Lower bounds from smaller clusters, for ⁷Li K⁻ π⁻ μ⁻

Four point charges move in continuous three-dimensional space, with H = Σ pᵢ²/2mᵢ + Σᵢ<ⱼ qᵢqⱼ/rᵢⱼ and ħ = 1. Particles 1 to 4 are ⁷Li, K⁻, π⁻, μ⁻, with charges +3, −1, −1, −1 and masses 61.84, 4.672, 1.321, 1 in muon masses, so that energies are in muonic hartree. Only Coulomb forces act, and nothing decays. E is the bottom of the spectrum, at zero total momentum. Labels such as 12 name groups of particles. Bound E by splitting H.

Bounds are rounded outwards (lower ones down, upper ones up). Gaps, and percentages of them, come from the printed numbers.

If H is split into pieces, E is at least the sum of their ground energies. An attraction −g/r with kinetic energy νk²/2, where the momentum k is conjugate to the separation, has the ground energy −g²/(2ν). An isolated pair has ν = 1/mᵢ + 1/mⱼ:
attracting pairs | g | ν | energy alone
12 | 3 | 1/61.84 + 1/4.672 | −19.55
13 | 3 | 1/61.84 + 1/1.321 | −5.820
14 | 3 | 1/61.84 + 1 | −4.428

Drop the repulsions (23, 24, 34) and divide each particle's kinetic energy equally among its attractions. Rounded down, the pairs get ν₁₂ = 0.2194; ν₁₃ = 0.7623; ν₁₄ = 1.005, so E ≥ −½[9/0.2194 + 9/0.7623 + 9/1.005] ≥ −30.892. Better, particle 1 gives all to 12. Then ν₁₂ = 0.2302; ν₁₃ = 0.7570; ν₁₄ = 1, and E ≥ −½[9/0.2302 + 9/0.7570 + 9/1] ≥ −29.993.

At zero total momentum p₁ can be eliminated, and any combination Σcₙpₙ with cⱼ − cᵢ = 1 (and c₁ = 0) is conjugate to the separation of i and j. A semidefinite program picks
k₁₂ = p₂ + 0.054p₃ + 0.057p₄, ν₁₂ = 0.23
k₁₃ = 0.005p₂ + p₃ + 0.011p₄, ν₁₃ = 0.772
k₁₄ = 0.003p₂ + 0.007p₃ + p₄, ν₁₄ = 1.015
To three decimals, Σνk² is 0.23p₂² + 0.773p₃² + 1.016p₄² + 0.033p₂·p₃ + 0.032p₂·p₄ + 0.033p₃·p₄, and twice the kinetic energy is 0.23p₂² + 0.773p₃² + 1.016p₄² + 0.032p₂·p₃ + 0.032p₂·p₄ + 0.032p₃·p₄. Unrounded, the latter minus the former is positive semidefinite. So E ≥ −½[9/0.23 + 9/0.772 + 9/1.015] ≥ −29.828.

A triple can also keep part of a repulsion. Each takes a positive part of the kinetic form, which fixes its three ν (rounded here, with their shares of the isolated values; the rest of each is spent in triples that lack that pair). Its energy is at least inf (hφ)/φ for its Hamiltonian h and any φ > 0 (Barta). Here log φ is a polynomial of 255 terms in compactified distances, and Bernstein expansions verify the infimum. With optimized shares:
123: potential −1.77/r₁₂ − 1.68/r₁₃ + 1/r₂₃, with ν₁₂ = 0.1355 (59%), ν₁₃ = 0.3316 (43%), ν₂₃ = 0.4293 (44%). Its pair 12 alone would have −11.56, and the triple is above −12.4156.
124: potential −1.23/r₁₂ − 1.41/r₁₄ + 1/r₂₄, with ν₁₂ = 0.09472 (41%), ν₁₄ = 0.31665 (31%), ν₂₄ = 0.37855 (31%). Its pair 12 alone would have −7.986, and the triple is above −8.3146.
134: potential −1.32/r₁₃ − 1.59/r₁₄ + 1/r₃₄, with ν₁₃ = 0.4413 (57%), ν₁₄ = 0.6982 (69%), ν₃₄ = 1.0479 (60%). Its pair 13 alone would have −1.974, and the triple is above −2.4472.
So E ≥ −12.4156 − 8.3146 − 2.4472 ≥ −23.178.

From above, 200 correlated Gaussians give E ≤ −23.072, in ball arithmetic. Relative to that energy:
pieces | E ≥ | gap | seconds
pairs, equal shares | −30.892 | 34% | –
pairs, tuned shares | −29.993 | 30% | –
pairs, mixed momenta | −29.828 | 29% | 0.05
triples | −23.178 | 0.46% | 76
Thus −23.178 ≤ E ≤ −23.072, from the row for triples. Triples close 98% of the gap that pairs leave.

The rest is uncertified. The triples' own trial energies add up to −23.115, so up to about 59% of their gap comes from bounding them, and the rest from the splitting. With the repulsions dropped, the best triples would give about −29.8. In the Gaussian state the repulsion is 2.37 (23), 1.51 (24) and 1.08 (34), or 73% of the pairs' gap of 6.756. Each triple's mean in that state exceeds its bound. The last column is the loss, relative to |E|, of the best splitting without that triple and its copies.
triple | mean | excess, over all copies | loss without it
123 | −12.3675 | 0.0481 | 13%
124 | −8.2791 | 0.0355 | 8.8%
134 | −2.4258 | 0.0214 | 5.4%

The relaxations' optimal ⟨1/r⟩, beside the Gaussian state's:
pairs | coupling | pairs' optimum | triples' optimum | Gaussians
12 | −3 | 13.0 | 13 | 12.9
13 | −3 | 3.89 | 2.6 | 2.55
14 | −3 | 2.96 | 1.6 | 1.56
23 | +1 | dropped | 2.3 | 2.37
24 | +1 | dropped | 1.5 | 1.51
34 | +1 | dropped | 1.0 | 1.08